Gap of an XYZ ferromagnet at its factorizing field on the pyrochlore lattice

Spins ½ sit on the pyrochlore lattice (each site has 6 neighbours). H sums a term h over the bonds: P + (2/3)Q, where P projects on 3|↑↑⟩ − 4|↓↓⟩ and Q on the singlet. Bound the least nonzero level Δ in the limit of large tori.

All bounds are rounded outwards (lower ones down, upper ones up). The percentage width comes from the printed bounds.

In Pauli matrices, h = 5/12 − (61/150)XX′ + (11/150)YY′ + (1/12)ZZ′ − (7/100)(Z + Z′). The two uniform products of |↑⟩ ± (√3/2)|↓⟩ have zero energy, and overlap by 1/7 per site.

Upper bounds. Call one ground state's spin 0 and the orthogonal spin 1. Then h gives 01 the energy 61/75 and 11 the energy 1/25, with amplitude 11/75 for 01 ↔ 10 and −2√3/25 for 01 ↔ 11. Waves of a few flips become orthogonal to both ground states on large tori. One flip spread evenly over all sites costs 6 × 24/25 = 144/25. The normalized uniform waves of one flip and two on bonds have the matrix [[144/25,−12/25], [−12/25,219/25]], whose lowest level gives Δ ≤ 5.69. The best one-flip Bloch wave found gives Δ ≤ 4.59. Bloch waves of all configurations within 1 move of one flip (16 per cell, 0.02 s) give 4.57, and 99.4% of the best one's weight is on single flips. Allowing up to 4 moves gains nothing in the first 3 digits.

Lower bounds come from H² ≥ γH. In H², products of disjoint bonds are ≥ 0, and adjacent ones obey {h,h′} ≥ −c(h + h′), with c set by the worse parity sector of three spins:
on ↓↑↑, ↑↓↑, ↑↑↓, ↓↓↓: h + h′ = [[52,−25,0,−36], [−25,50,−25,0], [0,−25,52,−36], [−36,0,−36,96]]/75, {h,h′} = [[1350,−1300,1921,−2628], [−1300,1250,−1300,1800], [1921,−1300,1350,−2628], [−2628,1800,−2628,4608]]/5625, c = 0.1464 ≤ 0.147
Also (2/3)h ≤ h² ≤ h. So each bond is left with γ = 2/3 − 10 × 0.147 ≈ −0.80, which proves nothing.

Knabe's argument squares the star of bonds at each site, which counts each adjacent pair once and each h² twice. The star of 6 has gap ≥ 0.777. Then each bond is left with γ = 0.777 + 0.777 − 1, and Δ ≥ 0.554.
The triangles of bonds have gap 34/25. Square each instead, correct the count of h², and pay c for the adjacent pairs left over. Then each bond is left with γ = 2 × 1.36 − 1 − 6 × 0.147, and Δ ≥ 0.838.

A semidefinite program instead splits H² − γH, sharing out its nearby products and each P and Q among clusters so that every cluster's operator is ≥ 0:
clusters added | shapes so far | unknown weights | Δ ≥ | seconds
three connected sites | 2 | 4 | 1.25 | 0.02
a site with its neighbours and all their mutual bonds | 3 | 15 | 2.05 | 0.2
loops of 3 and 6 sites | 4 | 20 | 2.65 | 0.2
all connected sets of 4 | 8 | 46 | 2.66 | 0.3
all connected sets of 5 | 18 | 164 | 3.52 | 0.7
two loops with a common bond, up to 7 sites | 19 | 190 | 4.42 | 0.9
Without the products of disjoint bonds, the last row would give 1.98.

So 4.42 ≤ Δ ≤ 4.57, a width of 3.3% of the upper bound.